Lowest energy at 6 flux quanta per cell in a rectangular lattice with plane group p2mg

A spinless charge in the infinite plane has H = (−i∇ − A)² + V, with

V = 0.1 C₁ − 0.2 C₂ − 0.05 C₃
C₁ = cos y
C₂ = sin x sin y
C₃ = cos 2x

The coordinates are the phases bᵢ·r of the cell's reciprocal basis, so ∇² = ∂x² + 2∂y², with energies in units of ħ²b₁²/2m. Reciprocal vectors G = (h, j) have integer entries, and |G|² = h² + 2j². Lengths are in units of 1/b₁. The field B = curl A is uniform, and B times the cell's area is 2π × 6. Bound the bottom E₀ of the spectrum.

Bounds are rounded outwards (lower ones down, upper ones up) unless marked ≈, and the factors exp(−X/2) and √(1 − exp(−X)) below are rounded up. Percentages come from the printed numbers.

The cell's area is 4π²/√2, so B ≈ 1.35047447, and without V the Landau levels are (2n + 1)B. Term by term V ≥ −(0.1×1 + 0.2×1 + 0.05×1) = −0.35, and subdividing the cell proves V ≥ v = −0.176. Hence E₀ ≥ B + v ≥ 1.174. By the diamagnetic inequality, E₀ is also at least its value with no field, which plane waves put above −0.007. To mix the two, let K = (−i∇ − A)² ≥ B and write H = 0.9K + (0.1K + V). The bracket is at least the bottom of −0.1∇² + V, which plane waves put above −0.050. So E₀ ≥ 0.9B − 0.050 ≥ 1.165, which gains nothing.

Let P project on the lowest Landau level. It turns a wave exp(iG·r) into exp(−X/2) times a unitary, with X = |G|²/2B. These are the waves of V and V²:

wave | G² | sum of coefficients' sizes ≤ | X | exp(−X/2) ≤
C₁ | 2 | 1 | 0.740 | 0.691
C₂ | 3 | 1 | 1.1107 | 0.574
C₃ | 4 | 1 | 1.481 | 0.477
C₄ = cos 2x cos y | 6 | 1 | 2.22 | 0.330
C₅ = cos 2y | 8 | 1 | 2.96 | 0.228
C₆ = sin x sin 2y | 9 | 1 | 3.3322 | 0.189
C₇ = sin 3x sin y | 11 | 1 | 4.07 | 0.131
C₈ = cos 2x cos 2y | 12 | 1 | 4.44 | 0.109
C₉ = cos 4x | 16 | 1 | 5.92 | 0.052

So ‖PVP‖ ≤ 0.1×0.691 + 0.2×0.574 + 0.05×0.477 = 0.20775. Each wave leaks out of the level with amplitude √(1 − exp(−X)), so the squared coupling to higher levels is at most (0.1×0.724 + 0.2×0.819 + 0.05×0.879)² ≤ 0.0785. It's also at most ‖PV²P‖, and
V² = 0.01625 − 0.01 C₂ − 0.01 C₃ − 0.01 C₄ − 0.005 C₅ − 0.02 C₆ + 0.01 C₇ + 0.01 C₈ + 0.00125 C₉
makes that at most 0.01625 + 0.01×0.574 + 0.01×0.477 + 0.01×0.33 + 0.005×0.228 + 0.02×0.189 + 0.01×0.131 + 0.01×0.109 + 0.00125×0.052 ≤ 0.0375. The two blocks of H are at least B − 0.20775 ≥ 1.1427 and 3B + v ≥ 3.8754. The 2×2 matrix with that diagonal and squared coupling 0.0375 gives E₀ ≥ 1.129, which is no improvement. From above, the level's Gaussian state damps each wave by exp(−X). Centred at (1/2, 2/3)π, where C₁ ≈ −0.50, C₂ ≈ 0.87 and C₃ ≈ −1.00, it gives E₀ ≤ 1.281.

The unitaries for (1, 0) and (0, 1) commute up to exp(±2πi × 1/6), so they reduce to 6×6 clock and shift matrices, times phases exp(iθ₁) and exp(iθ₂). Now let P keep N levels. At each θ, Ritz's method gives an upper bound. Any E < (2N + 1)B + v is a lower one if no eigenvalue falls below it on subtracting [PV²P − (PVP)²]/[(2N + 1)B + v − E] (Schur). The best state's energy is stationary in θ, so a grid of half-spacing δ misses it by at most ½Σ|V(G)|(|h| + |j|)²δ² ≈ 0.550δ², an allowance that the lower bounds include.

N | (2N + 1)B + v | E₀ ≥ | E₀ ≤ | width/(B − E₀) | allowance for θ | time
1 | 3.88 | 1.2436 | 1.2457 | 2.0% | 5.2×10⁻⁵ | 0.2 s
2 | 6.58 | 1.24460 | 1.24547 | 0.82% | 5.7×10⁻⁶ | 0.4 s
4 | 11.98 | 1.244758 | 1.244812 | 0.051% | 5.7×10⁻⁶ | 0.4 s
8 | 22.78 | 1.2447611 | 1.2447670 | 0.0056% | 5.7×10⁻⁶ | 1.3 s

So 1.2447611 ≤ E₀ ≤ 1.2447670, and the lattice lowers the energy by between 0.1057074 and 0.1057134. The lowest level's upper bound alone finds 99% of the proved 0.1057074. At other fields:

flux quanta | B | E₀ | B − E₀
0 | 0 | [−0.007, −0.006] | [0.006, 0.007]
3 | 0.6752 | [0.604, 0.605] | [0.070, 0.072]
6 | 1.35047447 | [1.2447611, 1.2447670] | [0.1057074, 0.1057134]
12 | 2.7009 | [2.568, 2.569] | [0.131, 0.133]